He⁺ in a spherical cavity with a screening cloud: Temple and Lehmann bounds

In atomic units, H = −½∇² − 2/r + 2 − (8/27)r² acts in the 3D continuum region r < 1.5, with ψ = 0 at r = 1.5. The terms after the first two are the potential of a uniform cloud of charge −2 that fills the ball. Enclose E, the second level with ℓ = 0. Levels are counted within that sector.

Bounds, including intermediate ones, are rounded outwards (lower ones down, upper ones up). Gaps and percentages come from the printed numbers.

If E < ρ ≤ E₃, the third level, then (H − E)(H − ρ) ≥ 0. That gives Temple's E ≥ ⟨H⟩ − variance/(ρ − ⟨H⟩) whenever ⟨H⟩ < ρ. The terms 2 − (8/27)r² are at least 4/3. Removing the wall at r = 1.5 lowers every level, to the Coulomb level n = 3, so E₃ ≥ −2²/(2·3²) + 4/3 ≥ 1.111. A share 0.32 of the kinetic energy holds −2/r above its level n = 1, −2/0.32. The other 0.68 sees the empty cavity, whose third level exceeds 19.73, so E₃ ≥ 0.68·19.73 − 2/0.32 + 4/3 ≥ 8.499. The tangent 2/r ≤ (1/8)/r² + 8 turns the empty cavity's Bessel order 1/2 into 0. That function's third positive zero exceeds 8.653, so E₃ ≥ 8.653²/4.5 − 8 + 4/3 ≥ 9.972. Rounding down, take ρ = 9.

Put r = 1.5x and write the radial function as f(x). On 0 < x < 1,
  Hf = [−2x f″ − 4f′ − (12 − 18x + 6x³)f]/(9x).
The measure is x² dx, and f needs f(1) = 0. The first four basis functions are
  f₁ = 1 − x,  Hf₁ = −(8/9)/x + 10/3 − 2x − (2/3)x² + (2/3)x³
  f₂ = x − x²,  Hf₂ = −(4/9)/x + (10/3)x − 2x² − (2/3)x³ + (2/3)x⁴
  f₃ = x² − x³,  Hf₃ = −4/3 + (4/3)x + (10/3)x² − 2x³ − (2/3)x⁴ + (2/3)x⁵
  f₄ = x³ − x⁴,  Hf₄ = −(8/3)x + (28/9)x² + (10/3)x³ − 2x⁴ − (2/3)x⁵ + (2/3)x⁶
i, j | ⟨fᵢ, fⱼ⟩ | ⟨fᵢ, Hfⱼ⟩ | ⟨Hfᵢ, Hfⱼ⟩
1, 1 | 1/30 | 22/945 | 451/2835
1, 2 | 1/60 | 83/3780 | 923/5670
2, 2 | 1/105 | 1/42 | 6364/31185
1, 3 | 1/105 | 31/1890 | 3988/31185
2, 3 | 1/168 | 37/1890 | 12527/62370
3, 3 | 1/252 | 184/10395 | 32089/135135
1, 4 | 1/168 | 23/1890 | 343/2970
2, 4 | 1/252 | 6/385 | 243899/1216215
3, 4 | 1/360 | 629/41580 | 625523/2432430
4, 4 | 1/495 | 11083/810810 | 118966/405405

The 2×2 secular equation 567ε² − 4050ε + 1031 = 0 has roots 0.26436 and 6.8786 (rounded up), so E ≤ 6.8786. Lehmann's vector, which maximizes the Temple bound, is near
  f = f₁ + f₂ = 1 − x²,
  Hf = −(4/3)/x + 10/3 + (4/3)x − (8/3)x² + (2/3)x⁴,
with ⟨H⟩ = 43/36 ≈ 1.194 and variance 7.613. Subtracting 7.613/7.806 ≈ 0.975 gives E ≥ 0.219.
The 3×3 secular equation 2673ε³ − 68364ε² + 333714ε − 60352 = 0 has roots 0.18804, 6.2860 and 19.102 (rounded up), so E ≤ 6.2860. Lehmann's vector is near
  f = 2f₁ − 6f₂ + 3f₃ = 2 − 8x + 9x² − 3x³,
  Hf = (8/9)/x + 8/3 − 20x + (62/3)x² − (2/3)x³ − 6x⁴ + 2x⁵,
with ⟨H⟩ = 3104/495 ≈ 6.27 and variance 4.122. Subtracting 4.122/2.73 ≈ 1.51 gives E ≥ 4.76.
The 4×4 secular equation ε⁴ − 64.0031ε³ + 1084.67ε² − 4642.81ε + 810.100 ≈ 0 has roots 0.18216, 6.2239, 18.085 and 39.513 (rounded up), so E ≤ 6.2239. Lehmann's vector is near
  f = 7f₁ − 15f₂ − 9f₃ + 13f₄ = 7 − 22x + 6x² + 22x³ − 13x⁴,
  Hf = (4/9)/x + 106/3 − (332/3)x + (322/9)x² + 76x³ − 30x⁴ − (44/3)x⁵ + (26/3)x⁶,
with ⟨H⟩ = 90232/14463 ≈ 6.2388 and variance 0.3319. Subtracting 0.3319/2.761 ≈ 0.1202 gives E ≥ 6.118.

More polynomials close the gap, which is given relative to Δ = E₃ − E ≈ 10.5:
functions | Ritz upper | Temple with Ritz's vector | Lehmann lower | gap/Δ | seconds
2 | 6.9 | −4.1 | 0.2 | 0.64 | 0.002
3 | 6.3 | 4.7 | 4.8 | 0.14 | 0.003
4 | 6.23 | 5.97 | 6.11 | 0.011 | 0.004
5 | 6.2185 | 6.2111 | 6.2152 | 3.1e-4 | 0.006
7 | 6.2183435 | 6.2183374 | 6.2183411 | 2.3e-7 | 0.009
9 | 6.21834345226 | 6.21834345092 | 6.21834345181 | 4.3e-11 | 0.01

The lower bound that each floor gives, with four functions (the last is min Hψ/ψ for a polynomial with two nodes):
floor | ρ | Lehmann
free atom | 1.111 | no bound
shared kinetic energy | 8.499 | 6.092
inverse-square tangent | 9.972 | 6.150
local energy | 16.7 | 6.213
At ρ = 9, raising the lower bound from 6.11 to 6.21834345181 closes 90% of the 4-function gap.

Local-energy bounds on the same level with ∂ψ/∂r = −σψ at r = 1.5:
σ | lower | upper
0 | 2.120 | 2.121
0.7 | 2.721 | 2.722
7 | 5.057 | 5.058
∞ (ψ = 0) | 6.218 | 6.219